Boundary terms in a cluster bound for the ionic Hubbard model on a chain with triangles, four-rings and four sites per cell at n = 1

Spin-½ electrons move on an infinite one-dimensional lattice with sites A, B, C and D in each cell. Each cell's bonds, with the far end's cell offset in brackets, are of four types:
  α: A–B, A–B(1)
  β: B–C
  γ: B–D, D–B(1)
  δ: D–D(1)
Coordination numbers are 2 for A, 5 for B, 1 for C, and 4 for D.

  H = −Σ_bonds t T_ij + Σ_sites [U d_i + ε n_i],

with T_ij = Σ_σ (c†_iσ c_jσ + h.c.), n_i = n_i↑ + n_i↓ and d_i = n_i↑ n_i↓. Here t = 1 and U = 4; ε = 2 on A; ε = −2 on B, C and D. There is n = 1 electron per site, and e is the ground-state energy per site.

Take the cluster A0 B0 D0 B1 C1 D1, with sites numbered 1 to 6 in that order. Sites are named by position, so B1 is site B of cell 1. Which equalities between the means of equivalent operators raise its lower bound on e most, starting from equal weights?

Bounds are rounded outwards (lower ones down, upper ones up). Gaps and percentages come from the printed numbers.

Averaging a ground state over the lattice's symmetries keeps its energy and gives equivalent terms equal means. So if a cluster operator h has the same total coefficient, for each type of term, as one cell of H − μ Σ n_i, then 4e − 4μ = ⟨h⟩, which is at least the lowest level λ of h over all sectors of particle number and Sᶻ. Each bound has its own best μ, and a cluster's means refer to a mixture of the lowest states of h with the right density. The cluster has the bonds α 12 14, β 45, γ 23 34 46, δ 36. Equal weights give
  h = −(T_12 + T_14 + T_36 + T_45) − (2/3)(T_23 + T_34 + T_46) + 4(d_1 + d_5) + 2(d_2 + d_3 + d_4 + d_6) + 2 n_1 − (n_2 + n_3 + n_4 + n_6) − 2 n_5 − μ[(n_1 + n_5) + 0.5(n_2 + n_3 + n_4 + n_6)],
and e ≥ −2.1906 at μ ≈ 1.80. The largest sector has 400 states. Some of the means that should agree are (uncertified)
  d_2 0.412, d_4 0.206;
  n_2 1.367, n_4 1.053;
  d_3 0.183, d_6 0.208;
  n_3 1.025, n_6 1.084;
  T_12 1.345, T_14 0.701;
  T_23 0.679, T_34 0.353, T_46 0.536.

Upper bounds come from trial states. Uncorrelated sites, filled at random so as to minimize just the on-site terms, have energy −1. A Hartree–Fock state (local spins up to 0.41, a net spin of 0.02 per site) gives e ≤ −1.8270. Matrix-product states of bond dimension 16, 40 and 100 give e ≤ −1.8678, −1.8926 and −1.9000. A gap is the distance from a lower bound to −1.9000, relative to the energy −1 + 1.9000 = 0.9000 gained over the uncorrelated sites.

If operators F and G are equivalent in the lattice, a multiple of F − G may be added to h, and the best one forces ⟨F⟩ = ⟨G⟩. We write S_i for the spin at i, X_ij = Σ_σ (c†_iσ c_jσ + h.c.) n_i,−σ, Y_ij = Σ_σ (c†_iσ c_jσ + h.c.)(n_i,−σ − n_j,−σ)², S_ij = ½ c†_i σ c_j + h.c. (σ being the Pauli matrices) and R_kij = c†_k↑ c†_k↓ (c_i↓ c_j↑ + c_j↓ c_i↑) + h.c. For the five types of operator whose means disagree most, among simple ones on up to three orbitals, imposing just the most violated relation gives
  Y_12 − Y_14, with mean 0.754: e ≥ −2.1610;
  X_21 − X_41, with mean 0.659: e ≥ −2.1584;
  T_12 − T_14, with mean 0.644: e ≥ −2.1660;
  n_3 T_12 − n_3 T_14, with mean 0.630: e ≥ −2.1712;
  n_4 T_12 − n_2 T_14, with mean 0.457: e ≥ −2.1825.
Each step below makes such trials and keeps the best, reoptimizing all coefficients. An arrow is a translation, and ~ another symmetry.
step | F | G | their sites | ⟨F⟩, ⟨G⟩ before | both after | lower bound | its rise as a share of the starting gap
1 | X_21 | X_41 | B0 A0 ~ B1 A0 | 1.028, 0.369 | 0.696 | −2.1584 | 11%
2 | T_23 | T_34 | B0 D0 ~ D0 B1 | 0.755, 0.322 | 0.489 | −2.1471 | 3.9%
3 | n_5 T_34 | n_5 T_46 | C1 D0 B1 ~ C1 B1 D1 | 0.685, 0.411 | 0.560 | −2.1428 | 1.5%
4 | X_56 | X_53 | C1 D1 ~ C1 D0 | −0.139, −0.299 | −0.205 | −2.1400 | 1.0%
5 | S_4·S_12 | S_2·S_14 | B1 A0 B0 ~ B0 A0 B1 | −0.079, −0.166 | −0.112 | −2.1346 | 1.9%
6 | X_24 | X_42 | B0 B1 ~ B1 B0 | 0.301, 0.214 | 0.220 | −2.1288 | 2.0%
7 | X_63 | X_36 | D1 D0 ~ D0 D1 | 0.846, 0.743 | 0.798 | −2.1278 | 0.3%
8 | S_4·S_23 | S_2·S_34 | B1 B0 D0 ~ B0 D0 B1 | 0.011, −0.047 | −0.014 | −2.1250 | 1.0%
9 | n_1 n_2 n_3 | n_1 n_3 n_4 | A0 B0 D0 ~ A0 D0 B1 | 0.577, 0.534 | 0.555 | −2.1242 | 0.3%
10 | d_4 T_12 | d_2 T_14 | B1 A0 B0 ~ B0 A0 B1 | 0.291, 0.248 | 0.284 | −2.1233 | 0.3%
11 | R_214 | R_412 | B0 A0 B1 ~ B1 A0 B0 | 0.094, 0.064 | 0.076 | −2.1229 | 0.1%
12 | n_2 T_34 | n_4 T_23 | B0 D0 B1 ~ B1 B0 D0 | 0.484, 0.454 | 0.458 | −2.1225 | 0.1%

At step 6 the largest mismatch, 0.112 between n_2 T_14 and n_4 T_12, would have gained 0.0007, against 0.0058 for the one kept. Steps 1, 3, 4, 5, 6, 7, 8, 9, 10, 11 and 12 bring in operators that h did not contain. Rounded to three decimals, the final certificate, at μ = 1.438, adds to h
  0.421(X_21 − X_41) + 0.425(T_23 − T_34) + 0.129(n_5 T_34 − n_5 T_46) + 0.125(X_56 − X_53) + 0.781(S_4·S_12 − S_2·S_14) + 0.538(X_24 − X_42) + 0.071(X_63 − X_36) + 0.324(S_4·S_23 − S_2·S_34) + 0.352(n_1 n_2 n_3 − n_1 n_3 n_4) + 0.171(d_4 T_12 − d_2 T_14) + 0.118(R_214 − R_412) + 0.101(n_2 T_34 − n_4 T_23).
With 0, 1, 2, … electrons the lowest levels are about 0.00, −4.25, −8.17, −10.95, −12.79, −14.219, −14.242, −14.242, −13.83, −12.72, −11.16, −8.56, −3.50. The proved minimum gives e ≥ [−14.2424 + 1.438 × 4]/4 = −2.1226. A separate certificate, not shown, has less rounded coefficients, and its own minimum over all particle numbers gives −2.1225.

Optimizing the weights of H's terms imposes 7 relations and gives −2.1292. Whole families, with P_ij = c†_i↑ c†_i↓ c_j↓ c_j↑ + h.c., add to that:
family | more relations | lower bound | share of that gap closed
+ X_ij | 10 | −2.1193 | 4.3%
+ S_k·S_ij | 10 | −2.1217 | 3.3%
+ R_kij | 10 | −2.1237 | 2.4%
+ d_k T_ij | 10 | −2.1247 | 2.0%
+ n_k T_ij | 10 | −2.1247 | 2.0%
+ T_ij | 1 | −2.1251 | 1.8%
+ Y_ij | 4 | −2.1267 | 1.1%
+ d_k S_i·S_j | 10 | −2.1274 | 0.8%
+ n_k S_i·S_j | 10 | −2.1274 | 0.8%
+ S_i·S_j | 4 | −2.1276 | 0.7%
+ P_ij | 4 | −2.1284 | 0.3%
+ n_i d_j | 10 | −2.1285 | 0.3%
+ n_i n_j | 4 | −2.1289 | 0.1%
+ d_i d_j | 4 | −2.1290 | 0.1%
+ n_k n_i n_j | 2 | −2.1290 | 0.1%
+ the families on up to two orbitals together | 41 | −2.1178 | 5.0%
+ the families on up to three orbitals together | 103 | −2.1108 | 8.0%
The first eight families' largest mismatches at the optimized weights are X_56 −0.099 against X_53 −0.315; S_5·S_34 0.180 against S_5·S_46 0.062; R_635 −0.042 against R_356 −0.122; d_3 T_56 0.029 against d_6 T_35 −0.063; n_3 T_56 −0.022 against n_6 T_35 −0.375; T_56 −0.142 against T_35 −0.412; Y_56 −0.095 against Y_35 −0.231; d_4 S_5·S_6 −0.001 against d_4 S_3·S_5 −0.036.
The last row took 9 s from a warm start, and the twelve chosen relations reach 85% of its gain over their starting point.

The gap 0.2108 of the best bound splits among the terms of H by the difference of their uncertified means:
term | coefficient per site | mean in the bound | in the best trial state | part of the gap
d_i on A | 1 | 0.0281 | 0.0123 | −0.0158
n_i on A | 0.5 | 0.5396 | 0.4023 | −0.0687
d_i on B | 1 | 0.3251 | 0.3572 | 0.0321
n_i on B | −0.5 | 1.2512 | 1.2838 | −0.0163
d_i on C | 1 | 0.1995 | 0.1767 | −0.0228
n_i on C | −0.5 | 1.1670 | 1.1599 | 0.0036
d_i on D | 1 | 0.1811 | 0.2395 | 0.0584
n_i on D | −0.5 | 1.0423 | 1.1540 | −0.0559
T_ij on α bonds | −0.5 | 1.1174 | 0.8330 | 0.1422
T_ij on β bonds | −0.25 | 1.0275 | 0.8480 | 0.0449
T_ij on γ bonds | −0.5 | 0.3434 | 0.4780 | −0.0673
T_ij on δ bonds | −0.25 | 1.5875 | 0.8820 | 0.1764

Result: −2.1108 ≤ e ≤ −1.9000, a gap of 23%. The lower bound comes from adding the families on up to three orbitals together, by a separate certificate that is not shown. The best mean-field energy found, −1.8270, is too high by 0.0730 to 0.2838.